Free energy of the spin-½ XY antiferromagnet on the CdSO₄ net at T = 3

The infinite CdSO₄ net has sites A and B in each cell (x,y,z). The bonds are A–A(0,1,0), A–B, A–B(0,0,−1), B–B(1,0,0) and their translates, where a bare letter means cell 0. Each site has Pauli matrices X, Y, Z, and H is the sum of XᵢXⱼ + YᵢYⱼ over bonds. Bound f = −T ln tr e^(−H/T) per site.

Bounds are rounded outwards (lower ones down, upper ones up). Gaps and their scale Δ come from the printed numbers, and Δ is rounded up.

Cover the lattice with copies of a tile of N sites. The product of their Gibbs states gives Nf ≤ −T ln tr e^(−H_tile/T) + ⟨cut bonds⟩ (Gibbs–Bogoliubov). For a lower bound, put bonds related by H's symmetries in one class, and divide each coupling in the tile by the share of its class that the tiles keep. H is then the mean of that tiling's symmetric images, and as f is concave in H, Nf is at least the scaled tile's free energy.

The tile 1 = A, 2 = B has these levels, with Sᶻ = ΣZᵢ/2.
Sᶻ = 0: on ↑↓, ↓↑, [0, 2; 2, 0] gives −2, 2
Sᶻ = ±1: 0
The trace is e^(2/3) + 2 + e^(−2/3) ≈ 4.4612, and the cut bonds average zero, so f ≤ −2.2431. It lacks a class of bond, and so gives no lower bound.

The tile 1 = A(0,−1,0), 2 = B(0,−1,0), 3 = A, 4 = B, repeated by (1,0,0), (0,2,0) and (0,0,1), has these levels.
Sᶻ = 0: on ↑↑↓↓, ↑↓↑↓, ↑↓↓↑, ↓↑↑↓, ↓↑↓↑, ↓↓↑↑, [0, 0, 0, 2, 0, 0; 0, 0, 2, 2, 0, 0; 0, 2, 0, 0, 2, 2; 2, 2, 0, 0, 2, 0; 0, 0, 2, 2, 0, 0; 0, 0, 2, 0, 0, 0] gives −2√5, −2, 0 (×2), 2, 2√5
Sᶻ = ±1: on ↑↑↑↓, ↑↑↓↑, ↑↓↑↑, ↓↑↑↑, [0, 2, 0, 0; 2, 0, 0, 2; 0, 0, 0, 2; 0, 2, 2, 0] gives −1 − √5, 1 − √5, −1 + √5, 1 + √5
Sᶻ = ±2: 0
The trace is e^(1.49) + 2e^(1.08) + e^(2/3) + 2e^(0.41) + 4 + … ≈ 22.03, so f ≤ −2.3193. Scaling 1–2, 3–4 by 2 and 1–3 by 4 makes the trace e^(3.77) + 2e^(3.22) + e^(8/3) + 2e^(0.55) + 4 + … ≈ 116.63, so f ≥ −3.5693.

These are the bounds from the most compact tiles found, with times that leave out that search.
N | bonds kept | f ≥ | f ≤ | time
2 | 1 of 4 | – | −2.2431 | 0.01 s
4 | 3 of 8 | −3.5693 | −2.3193 | 0.01 s
6 | 5 of 12 | −3.3476 | −2.3432 | 0.02 s
8 | 8 of 16 | −3.2015 | −2.3959 | 0.03 s
12 | 13 of 24 | −3.1186 | −2.4184 | 2 s

Now order the sites by z, then y, then x, then letter. Give each a shield, a few earlier sites, and let h be its bonds to earlier sites. By strong subadditivity, f is at least the mean over sites of ⟨h⟩ − T[S(site and shield) − S(shield)]. Each term alone is at least −T ln λmax(R), where R is e^(−h/T) traced over the site.
A has the earlier neighbours A(0,−1,0), B(0,0,−1), and R has eigenvalues 2.000, 2.478 (×2), 2.957. Its shield then grows by B(−1,0,0), B(0,1,−1), B(0,2,−1).
B has the earlier neighbours A, B(−1,0,0), and R has eigenvalues 2.000, 2.478 (×2), 2.957. Its shield then grows by B(0,−1,0), A(1,−1,0), B(1,0,−1).
So −(3/2) ln(2.957 × 2.957) gives f ≥ −3.26. The Markov entropy decomposition instead minimizes that mean over density matrices that agree wherever their images under H's symmetries overlap, with shields grown to k sites. Its gap to the best tiling's f ≤ −2.4184 is given relative to Δ = 0.682, the most that the best lower bound lets f lie below −T ln 2.
k | unknown averages | f ≥ | gap/Δ | time
2 | 6 | −2.9754 | 82% | 0.1 s
3 | 36 | −2.8478 | 63% | 0.2 s
4 | 130 | −2.7915 | 55% | 0.4 s
5 | 529 | −2.7606 | 50% | 3 s

These are some uncertified averages in the density matrices that attain those bounds, with a dash where none of them holds the sites.
average | k = 2 | k = 3 | k = 5
⟨XX⟩ on A, A(0,1,0) | −0.415 | −0.391 | −0.348
⟨XX⟩ on A, B | −0.415 | −0.385 | −0.349
⟨XX⟩ on A, B(−1,0,0) | 0.581 | 0.368 | 0.215
⟨XX⟩ on A(0,−1,0), B(−1,0,0) | – | −0.518 | −0.198
⟨XX⟩ on B(0,0,−1), B(−1,0,0) | – | −0.519 | −0.188
⟨XX⟩ on B, B(0,−1,0) | – | −0.184 | −0.189
⟨XX⟩ on B(−1,0,0), B(0,−1,0) | – | 0.236 | 0.334

For comparison, the high-temperature series −T ln 2 − 2T⁻¹ + (7/3)T⁻³ is no bound. It is set beside the bounds on f here.
T | k = 4 ≥ | tiles ≤ | series
12 | −8.487 | −8.407 | −8.483
6 | −4.503 | −4.336 | −4.481
3 | −2.792 | −2.418 | −2.660
3/2 | −2.377 | −1.634 | −1.682
3/4 | −2.427 | −1.406 | 2.344